Lowest level of a polyomino of 17 squares with free and hard walls

· · A · · · ·
· B C · · · ·
· D E F G H I
· J K L · · ·
M N O · · · ·
· P Q · · · ·

In the union of these 17 unit squares, a particle has the energy ∫|∇ψ|² + ∮αψ², so that ∂ψ/∂n + αψ = 0 on the boundary. Here α = ∞ (hard, ψ = 0) along the left of BDJ; and α = 0 (free, or Neumann) on every other wall. Bound the lowest eigenvalue λ, in the continuum. How does λ respond to a change of one wall?

Bounds are rounded outwards (lower ones down, upper ones up). Gaps come from the printed bounds.

Along a straight run of squares, the energy per unit probability is at least the lowest level of an interval with the same length and end coefficients.

direction | runs | length | α at the ends | level ≥
along x | A | 1 | 0, 0 | 0
along x | BC | 2 | 0, ∞ | 0.616
along x | DEFGHI | 6 | 0, ∞ | 0.068
along x | JKL | 3 | 0, ∞ | 0.274
along x | MNO | 3 | 0, 0 | 0
along x | PQ | 2 | 0, 0 | 0
along y | ACEKOQ | 6 | 0, 0 | 0
along y | BDJNP | 5 | 0, 0 | 0
along y | FL | 2 | 0, 0 | 0
along y | G, H, I, M | 1 | 0, 0 | 0

No square's two runs are cheaper than A's, so slicing gives only λ ≥ 0.

From above, try a piecewise bilinear ψ with these corner values:

 ·  ·  3  3  ·  ·  ·  ·
 ·  0  3  3  ·  ·  ·  ·
 ·  0  3  5 10 15 18 19
 ·  0  3  6  9 15 18 19
 1  0  3  5  7  ·  ·  ·
 1  2  3  3  ·  ·  ·  ·
 ·  3  3  3  ·  ·  ·  ·

Summed over A to Q, ∫|∇ψ|² = (0 + 54 + 16 + 54 + 40 + 100 + 184 + 54 + 6 + 54 + 40 + 52 + 10 + 34 + 16 + 4 + 0)/6 = 359/3 and ∫ψ² = (324 + 108 + 448 + 108 + 670 + 2074 + 5494 + 9828 + 12324 + 108 + 670 + 1666 + 40 + 160 + 448 + 274 + 324)/36 = 8767/9. So λ ≤ 1077/8767 ≤ 0.1229.

Hersch's method gives each shared edge its own number p, and adds p∫ψ² over that edge to the energy on one side and −p∫ψ² on the other, which changes nothing in total. Each square then separates into intervals with these Robin coefficients at their ends (α at walls), and λ is at least the lowest square's level. The table gives each interval's two coefficients and its ground state, with rounded constants and coordinates measured within the square, and adds up the exact levels, each rounded down.

square | x ends: ground state | y ends: ground state | level ≥
A | (0, 0): 1 | (0.104, 0): cos(0.317(1−y)) | 0.100
B | (∞, −0.915): sin(0.501x) | (−0.143, 0): cosh(0.387(1−y)) | 0.250 − 0.151 = 0.099
C | (0.915, 0): cos(0.833(1−x)) | (−0.431, −0.104): cosh(0.769(1−y) − 0.14) | 0.693 − 0.592 = 0.101
D | (∞, −0.948): sin(0.393x) | (−0.17, 0.143): cosh(0.228(1−y) + 0.74) | 0.154 − 0.052 = 0.102
E | (0.948, −0.595): sinh(0.435x + 0.50) | (−0.074, 0.431): cos(0.538y + 0.14) | −0.190 + 0.289 = 0.099
F | (0.595, −0.445): sinh(0.331x + 0.63) | (0.226, 0): cos(0.458(1−y)) | −0.110 + 0.209 = 0.099
G | (0.445, −0.233): cos(0.318x − 0.95) | (0, 0): 1 | 0.101
H | (0.233, −0.104): cos(0.317x − 0.63) | (0, 0): 1 | 0.100
I | (0.104, 0): cos(0.317(1−x)) | (0, 0): 1 | 0.100
J | (∞, −0.605): sin(1.05x) | (−0.822, 0.17): cosh(0.997(1−y) + 0.17) | 1.095 − 0.995 = 0.100
K | (0.605, −0.391): sinh(0.145x + 0.24) | (0.049, 0.074): cos(0.349y − 0.14) | −0.022 + 0.121 = 0.099
L | (0.391, 0): cos(0.587(1−x)) | (0, −0.226): cosh(0.494y) | 0.344 − 0.245 = 0.099
M | (0, 0.104): cos(0.317x) | (0, 0): 1 | 0.100
N | (−0.104, −0.254): cosh(0.613x − 0.17) | (−0.127, 0.822): cos(0.690y + 0.18) | −0.376 + 0.476 = 0.100
O | (0.254, 0): cos(0.484(1−x)) | (−0.082, −0.049): cosh(0.364(1−y) − 0.14) | 0.233 − 0.133 = 0.100
P | (0, −0.021): cosh(0.145x) | (0, 0.127): cos(0.349y) | −0.022 + 0.121 = 0.099
Q | (0.021, 0): cos(0.144(1−x)) | (0, 0.082): cos(0.283y) | 0.020 + 0.079 = 0.099

Hence λ ≥ 0.099, set by B, E, F, K, L, P and Q. Subdividing tightens this. Each row below uses the optimal p on its grid for the lower bound, and Rayleigh–Ritz with piecewise biquadratic functions for the upper one. Graded parts grow as 1:3:5:… from both ends.

parts per side | numbers p | functions | lower | upper | gap/upper | time
1 | 21 | 88 | 0.100 | 0.114 | 12% | 8 ms
2 equal | 110 | 312 | 0.1057 | 0.1127 | 6.2% | 20 ms
4 graded | 492 | 1168 | 0.1089 | 0.1117 | 2.5% | 50 ms
8 graded | 2072 | 4512 | 0.1102 | 0.1113 | 0.99% | 0.2 s
16 graded | 8496 | 17728 | 0.11075 | 0.11114 | 0.35% | 0.9 s

With a single wall changed, the same two methods give these enclosures of λ, for six of the 16 walls.

wall | α | lower | upper
right of AC | 0 → ∞ | 0.1322 | 0.1343
top of A | 0 → ∞ | 0.1157 | 0.1164
right of L | 0 → ∞ | 0.1818 | 0.1864
bottom of PQ | 0 → ∞ | 0.1189 | 0.1191
left of A | 0 → ∞ | 0.1172 | 0.1179
bottom of M | 0 → ∞ | 0.1156 | 0.1160